Positive operators on two qubits: is AB + BA ≥ 0?

X, Y, Z are Pauli matrices, and a string is a product of them. Show that A and B are nonnegative, and decide whether AB + BA ≥ 0, as it would be for numbers.
  (a) A = 10 + 4Z₁ + 4X₂ − 4Z₂; B = 5 − 4Z₁ + Y₁Y₂
  (b) A = 6 − Z₁ − 2X₂ − 3Z₂; B = 6 + 4Z₁ − 4Y₁Y₂
  (c) A = 7 + Z₁ − X₂ + 4Z₂; B = 4 + Z₁ − 3Y₁Y₂
  (d) A = 8 − 4Z₁ + 3X₂ + Z₂; B = 4 + 2Z₁ + Y₁Y₂

Bounds are rounded outwards (lower ones down, upper ones up).

(a) A sum Σ aP of mutually anticommuting strings squares to Σ a², so it is at least −√(Σ a²). Splitting the terms into such groups,
  4X₂ − 4Z₂ ≥ −√(16 + 16) = −4√2
  4Z₁ ≥ −4
and A ≥ 6 − 4√2 ≥ 0.34. Likewise
  −4Z₁ + Y₁Y₂ ≥ −√(16 + 1) = −√17
and B ≥ 5 − √17 ≥ 0.87. If A and B commuted, that would settle it. But AB − BA = −8iX₁Y₂ + 8iY₁Z₂ + 8iY₁X₂.

Anticommuting pairs drop out of the symmetric product: AB + BA = 68 − 40Z₁ − 32Z₁X₂ + 40X₂ + 32Z₁Z₂ − 40Z₂ + 20Y₁Y₂. The question is whether M = AB + BA = 68 + 4H is nonnegative, where H = −10Z₁ − 8Z₁X₂ + 10X₂ + 8Z₁Z₂ − 10Z₂ + 5Y₁Y₂.

Take the state (unnormalized, with Z = 1 on ↑):
  |↑↑⟩ + 2|↑↓⟩ − 5|↓↑⟩ + 2|↓↓⟩ on sites 1 and 2, with ⟨Z₁⟩ = ⟨Y₁Y₂⟩ = ⟨Z₁Z₂⟩ = −12/17, ⟨X₂⟩ = −8/17, ⟨Z₂⟩ = 9/17, ⟨Z₁X₂⟩ = 12/17
This gives ⟨H⟩ = −10·(−12/17) − 8·(12/17) + 10·(−8/17) + 8·(−12/17) − 10·(9/17) + 5·(−12/17) = −302/17 ≤ −17.7647. Then ⟨M⟩ = 68 + 4·(−302/17) = −52/17 ≤ −3.0588, so the inequality is false. M's least eigenvalue (uncertified) is about −3.226.

(b) Grouping the terms,
  −2X₂ − 3Z₂ ≥ −√(4 + 9) = −√13
  −Z₁ ≥ −1
and A ≥ 5 − √13 ≥ 1.39. Likewise
  4Z₁ − 4Y₁Y₂ ≥ −√(16 + 16) = −4√2
and B ≥ 6 − 4√2 ≥ 0.34. But AB − BA = −8iX₁Y₂ + 16iY₁Z₂ − 24iY₁X₂.

Now AB + BA = 64 + 36Z₁ − 16Z₁X₂ − 24X₂ − 24Z₁Z₂ − 36Z₂ − 48Y₁Y₂. The question is whether M = AB + BA = 64 + 4H is nonnegative, where H = 9Z₁ − 4Z₁X₂ − 6X₂ − 6Z₁Z₂ − 9Z₂ − 12Y₁Y₂.

Take the state:
  6|↑↑⟩ + 2|↑↓⟩ + 2|↓↑⟩ − 5|↓↓⟩ on sites 1 and 2, with ⟨Z₁⟩ = ⟨Z₂⟩ = 11/69, ⟨X₂⟩ = 4/69, ⟨Y₁Y₂⟩ = 68/69, ⟨Z₁X₂⟩ = 44/69, ⟨Z₁Z₂⟩ = 53/69
This gives ⟨H⟩ = 9·(11/69) − 4·(44/69) − 6·(4/69) − 6·(53/69) − 9·(11/69) − 12·(68/69) = −58/3 ≤ −19.3333. Then ⟨M⟩ = 64 + 4·(−58/3) = −40/3 ≤ −13.3333, so the inequality is false. M's least eigenvalue is about −13.391.

(c) Grouping the terms,
  −X₂ + 4Z₂ ≥ −√(1 + 16) = −√17
  Z₁ ≥ −1
and A ≥ 6 − √17 ≥ 1.87. Likewise
  Z₁ − 3Y₁Y₂ ≥ −√(1 + 9) = −√10
and B ≥ 4 − √10 ≥ 0.83. But AB − BA = 6iX₁Y₂ + 6iY₁Z₂ + 24iY₁X₂.

Now AB + BA = 58 + 22Z₁ − 2Z₁X₂ − 8X₂ + 8Z₁Z₂ + 32Z₂ − 42Y₁Y₂. The question is whether M = AB + BA = 58 + 2H is nonnegative, where H = 11Z₁ − Z₁X₂ − 4X₂ + 4Z₁Z₂ + 16Z₂ − 21Y₁Y₂.

Take the state:
  2|↑↑⟩ − |↓↑⟩ − 6|↓↓⟩ on sites 1 and 2, with ⟨Z₁⟩ = −33/41, ⟨X₂⟩ = 12/41, ⟨Z₂⟩ = −31/41, ⟨Y₁Y₂⟩ = 24/41, ⟨Z₁X₂⟩ = −12/41, ⟨Z₁Z₂⟩ = 39/41
This gives ⟨H⟩ = 11·(−33/41) + 12/41 − 4·(12/41) + 4·(39/41) + 16·(−31/41) − 21·(24/41) = −1243/41 ≤ −30.3170. Then ⟨M⟩ = 58 + 2·(−1243/41) = −108/41 ≤ −2.6341, so the inequality is false. M's least eigenvalue is about −2.944.

(d) Grouping the terms,
  3X₂ + Z₂ ≥ −√(9 + 1) = −√10
  −4Z₁ ≥ −4
and A ≥ 4 − √10 ≥ 0.83. Likewise
  2Z₁ + Y₁Y₂ ≥ −√(4 + 1) = −√5
and B ≥ 4 − √5 ≥ 1.76. But AB − BA = 8iX₁Y₂ + 6iY₁Z₂ − 2iY₁X₂.

Now AB + BA = 48 + 12Z₁X₂ + 24X₂ + 4Z₁Z₂ + 8Z₂ + 16Y₁Y₂. The question is whether M = AB + BA = 48 + 4H is nonnegative, where H = 3Z₁X₂ + 6X₂ + Z₁Z₂ + 2Z₂ + 4Y₁Y₂.

Grouping again,
  6X₂ + 2Z₂ + 4Y₁Y₂ ≥ −√(36 + 4 + 16) = −2√14
  3Z₁X₂ + Z₁Z₂ ≥ −√(9 + 1) = −√10
So M ≥ 48 − 4√10 − 8√14 ≥ 5.417, and here the inequality holds. M's least eigenvalue is about 5.418.